Weighted Anderson clusters for the spin-(5/2, ½, ½) Heisenberg chain of linked isosceles triangles

Each cell n ∈ ℤ has spins aₙ, bₙ and cₙ of lengths 5/2, ½ and ½ (ħ = 1), and

H = Σₙ [aₙ·bₙ + bₙ·cₙ + 0.25 aₙ·cₙ − 2 cₙ·aₙ₊₁].

Bound the ground-state energy per cell, e, by sharing each coupling among its copies in a finite cluster, equally and then optimally.

Gaps come from the printed, rounded bounds.

If the translates of K add up to H, then e is at least K's lowest level. All bounds are verified and rounded outwards. On the consecutive sites c₁, a₂, b₂, c₂ (written c₁…c₂), equal shares give

K = a₂·b₂ + b₂·c₂ + (1/4) a₂·c₂ − 2 c₁·a₂.

For total spin 2, with c₁ + a₂ and c₁ + a₂ + b₂ of lengths (2, 3/2), (2, 5/2) or (3, 5/2), the matrix is [[149/80, 17√6/120, √210/120], [17√6/120, 469/120, 19√35/240], [√210/120, 19√35/240, −13/3]]. The sectors of K begin at 1.5625 for total spin 1 (1 multiplet), −4.362 for 2 (3), −4.144 for 3 (3) and −0.6875 for 4 (1). So e ≥ −4.362.

On b₁…c₂, equal shares give

K = a₂·b₂ + (1/2) (b₁·c₁ + b₂·c₂) + (1/4) a₂·c₂ − 2 c₁·a₂.

For total spin 3/2, with b₁ + c₁, b₁ + c₁ + a₂ and b₁ + c₁ + a₂ + b₂ of lengths (1, 3/2, 1), (1, 3/2, 2), (0, 5/2, 2) or (1, 5/2, 2), the matrix is [[65/32, 3√15/160, 0, √210/80], [3√15/160, 131/32, 0, 3√14/16], [0, 0, −39/16, −√35/2], [√210/80, 3√14/16, −√35/2, −11/16]]. The sectors of K begin at 1.5625 for total spin ½ (1 multiplet), −4.6691 for 3/2 (4), −4.380 for 5/2 (6), −3.873 for 7/2 (4) and −0.6875 for 9/2 (1). So e ≥ −4.670.

The lowest multiplet has ⟨b₁·c₁⟩ = −0.39 and ⟨b₂·c₂⟩ = 0.25. To first order, moving part of a positive coupling to a copy with a higher mean raises the level. Optimizing and rounding gives

K = a₂·b₂ − 0.25 b₁·c₁ + 1.25 b₂·c₂ + 0.25 a₂·c₂ − 2 c₁·a₂.

The sectors of K begin at 1.5625 for total spin ½, −4.215 for 3/2, −4.359 for 5/2, −4.300 for 7/2 and −0.6875 for 9/2. So e ≥ −4.359.

Matrix-product states of bond dimension χ give e ≤ −4.315 (χ = 2), −4.3302 (χ = 4), −4.3335 (χ = 8), −4.3347 (χ = 16), −4.3349 (χ = 32) and −4.3350 (χ = 48). For 9 of the 18 clusters tried, picked by their results, the table has the lower bound with equal shares, that level's total spin, and the bound with optimized shares. A gap is the distance to −4.3350 as a fraction of |e| ≈ 4.3350.

cluster | spins | states | equal shares | total spin | gap | optimized | gap | time
c₁…c₂ | 4 | 48 | −4.362 | 2 | 0.62% | −4.362 | 0.62% | 0.01 s
c₁…a₃ | 5 | 288 | −4.371 | ½ | 0.83% | −4.359 | 0.55% | 0.04 s
c₁…b₃ | 6 | 576 | −4.359 | 0 | 0.55% | −4.359 | 0.55% | 0.03 s
a₁…a₃ | 7 | 3456 | −4.374 | 5/2 | 0.90% | −4.346 | 0.25% | 0.3 s
b₁…c₃ | 8 | 2304 | −4.560 | 0 | 5.2% | −4.351 | 0.37% | 0.3 s
a₁…b₃ | 8 | 6912 | −4.363 | 2 | 0.65% | −4.3437 | 0.20% | 0.8 s
c₁…a₄ | 8 | 6912 | −4.349 | 3 | 0.32% | −4.3429 | 0.18% | 0.8 s
c₁…b₄ | 9 | 13824 | −4.3432 | 5/2 | 0.19% | −4.3414 | 0.15% | 2 s
c₁…c₄ | 10 | 27648 | −4.347 | 2 | 0.28% | −4.3400 | 0.12% | 3 s

So −4.3400 ≤ e ≤ −4.3350. The lower bound comes from the row c₁…c₄, by a separate certificate that is not printed. The cluster b₁…c₃, which cuts a₁·b₁, a₁·c₁ on the left and c₃·a₄ on the right, leaves an optimized gap of 0.0160, which is 2.0 times the 0.0079 of c₁…a₄, which cuts b₁·c₁, a₁·c₁ on the left and a₄·b₄, a₄·c₄ on the right. On a₁…a₃ optimizing gains 0.028. With the rest kept equal, reweighting aₙ·bₙ and bₙ·cₙ alone recovers 22% of the unrounded gain; aₙ·cₙ alone, 0.8%; cₙ·aₙ₊₁ alone, 15% (separate gains need not add up).

On c₁…c₄, the rounded shares below, listed from left to right, prove e ≥ −4.3405. This cluster's −4.3400 in the table above uses the shares before rounding. At the optimum, some state of the lowest level gives all copies of a term one mean. The means are uncertified.

term | copies' means at equal shares | new shares | common mean at the optimum | trial state
aₙ·bₙ | −1.71, −1.71, −1.71 | 0.13, 0.48, 0.39 | −1.710 | −1.709
bₙ·cₙ | 0.20, 0.20, 0.25 | 0.18, 0.49, 0.33 | 0.199 | 0.189
aₙ·cₙ | −1.41, −1.38, −1.67 | 0.07, 0.12, 0.06 | −1.407 | −1.352
cₙ·aₙ₊₁ | 1.24, 1.24, 1.24 | −0.23, −0.95, −0.82 | 1.239 | 1.238

Periodic rings have the uncertified energies per cell −4.3588 for 2 cells (below [−4.3400, −4.3350]) and −4.2940 for 3 (above).

With coupling J on cₙ·aₙ₊₁, the cluster b₁…c₂ has these rounded best shares. The upper bounds use χ ≤ 16.

J | equal-share bound | shares of bₙ·cₙ | e ≥ | e ≤
−0.5 | −2.860 | −0.25, 1.25 | −2.520 | −2.497
−1 | −3.448 | −0.25, 1.25 | −3.126 | −3.102
−3 | −5.908 | −1/3, 4/3 | −5.601 | −5.576
−4 | −7.151 | −0.25, 1.25 | −6.847 | −6.821